The N–Ge π bond order in HNGe from density matrices under an energy cap

HNGe is linear, in the order H–N–Ge along z. It has N–H = 1.01 Å and N–Ge = 1.65 Å. Ĥ is the Coulomb Hamiltonian of 10 electrons (30 more are frozen) in 9 orbitals: 8σ² 9σ² 10σ² 4π⁴ of Hartree–Fock (RHF) in cc-pVDZ, and the 4 virtual combinations closest to the STO-3G space. Its rounded integrals define a finite-basis problem, not the continuum one. Energies are in mEh, with totals counted from E(RHF) = −2130.335 Eh. The Fock levels are 8σ −1055 (66% on N), 9σ −688 (49% on N), 10σ −421 (84% on Ge), 4π −376 (75% on N), 5π 177 (76% on Ge), 11σ 428 (51% on Ge) and 12σ 718. Percentages are uncertified weights of orbitals on atoms and, below, of vectors in excitations i → a of the RHF determinant (only the largest are listed).

ψ is the lowest of 1436 ¹A₁ states (in C₂v), and A is the N–Ge π bond order, ½(u†v + v†u) summed over spin, for their atomic p_x orbitals u and v. Operators are projected on these states. Atomic orbitals are the valence STO-3G functions, projected on the active orbitals and Löwdin-orthogonalized. Enclose ⟨A⟩ in ψ by semidefinite programs over the 570 elements of the one- and two-electron density matrices, given the electron number N, the spin S and an upper bound U on the energy. Bounds are rounded outwards. Widths are taken from the printed bounds; other table entries, intermediate steps and diagnostics use unrounded values.

The one-electron matrix of A has the rounded eigenvalues −0.5, 0 (×7), 0.5. Filling the unrounded ones from either end with 5 pairs gives A₋ = −1 ≤ A ≤ A₊ = 1. Every state has ⟨O†O⟩ ≥ 0 for O ~ aa (D), a†a† (Q) and a†a (G), and ⟨O†O + OO†⟩ ≥ 0 for aaa (T1) and a†aa (T2). For O ~ a†a that keep its spin and spatial symmetry, the eigenstate ψ also obeys 12 Brillouin equations ⟨[Ĥ, O]⟩ = 0 (B) and, being the lowest, stability, ⟨[O†, [Ĥ, O]]⟩ ≥ 0 (St). So ⟨A⟩ lies between the extremes of A over all density matrices that pass these tests and have ⟨Ĥ⟩ ≤ U; no gap is needed. With U = −114.37, from full CI, verified dual solutions give these intervals, whose widths are in units of 0.0315, the distance from RHF's 0.8601 to the uncertified true 0.8286:
conditions | largest block | seconds | energy ≥ | ⟨A⟩ | width
D and occupations ≤ 2 | 21 | 0.67 | −4631 | [A₋, A₊] | 63
DQ | 21 | 1.1 | −1180 | [−0.95, A₊] | 62
DQG | 33 | 2.6 | −136 | [0.61, 0.95] | 11
DQG + B | 33 | 2.7 | −136 | [0.67, 0.89] | 7.0
DQG + T1 + T2 | 245 | 100 | −115.14 | [0.795, 0.857] | 2.0
DQG + T1 + T2 + B | 245 | 98 | −115.14 | [0.811, 0.842] | 0.98

B removes 35% of the DQG width. It cannot raise the energy bound, since the relaxed set is closed under orbital rotations. T1 and T2 take the distance from that bound to U from 21.63 to 0.77, for which a square-root law predicts a width of 0.34×√(0.77/21.63) ≈ 0.064; it is 0.062. Keeping occupations between 0 and 2, DQG + B gives [0.66, 0.89] without D, [0.50, 0.91] without Q and [−0.91, 0.99] without G.

On states of this N and S, with the squares O†O sorted by O's spin, the DQG certificates read, with rounded multipliers, A − 0.61 ⪰ 0.00587(U − Ĥ) + squares, whose mean in ψ includes 52% from singlet G, 21% from singlet Q and 19% from triplet G; and 0.95 − A ⪰ 0.00210(U − Ĥ) + squares, whose mean in ψ includes 66% from singlet G, 12% from triplet G and 9.5% from singlet Q. DQG's extreme one-electron density matrices (uncertified) differ most in:
element | of A | at the minimum | in ψ | at the maximum
4π–5π | 0.255 | −0.245 | 0.050 | 0.298
5π (one orbital) | −0.43 | 0.153 | 0.072 | 0.082
4π (one orbital) | 0 | 1.887 | 1.939 | 1.951
10σ–11σ | 0 | 0.033 | 0.048 | 0.078
The minimum has |⟨[Ĥ, O]⟩| = 220 for the rotation of 4π into 5π, and a violated doublet T2 condition, led by a†(9σ) a(10σ) a(5π). The maximum has |⟨[Ĥ, O]⟩| = 200 for the rotation of 4π into 5π, and a violated doublet T2 condition, led by a†(9σ) a(10σ) a(5π).

Looser caps give these intervals, beside the extremes over genuine states under the same cap:
cap U | all ¹A₁ states (uncertified) | DQG | DQG + B | DQG + B + St
none | – | [A₋, A₊] | [A₋, A₊] | [−0.56, A₊]
0 (RHF) | [0.19, 1.00] | [0.10, A₊] | [0.20, 0.95] | [0.20, 0.95]
−102.9 (CISD) | [0.69, 0.93] | [0.55, 0.97] | [0.62, 0.90] | [0.62, 0.90]
−114.37 (full CI) | [0.8256, 0.8316] | [0.61, 0.95] | [0.67, 0.89] | [0.67, 0.89]

With no cap, B and St leave 78% of DQG's interval, and B alone 100%. The RHF value, 0.8601, is first excluded by DQG + T1 + T2, and DQG + T1 + T2 + B proves that correlation in this space lowers ⟨A⟩ by 0.018 to 0.050.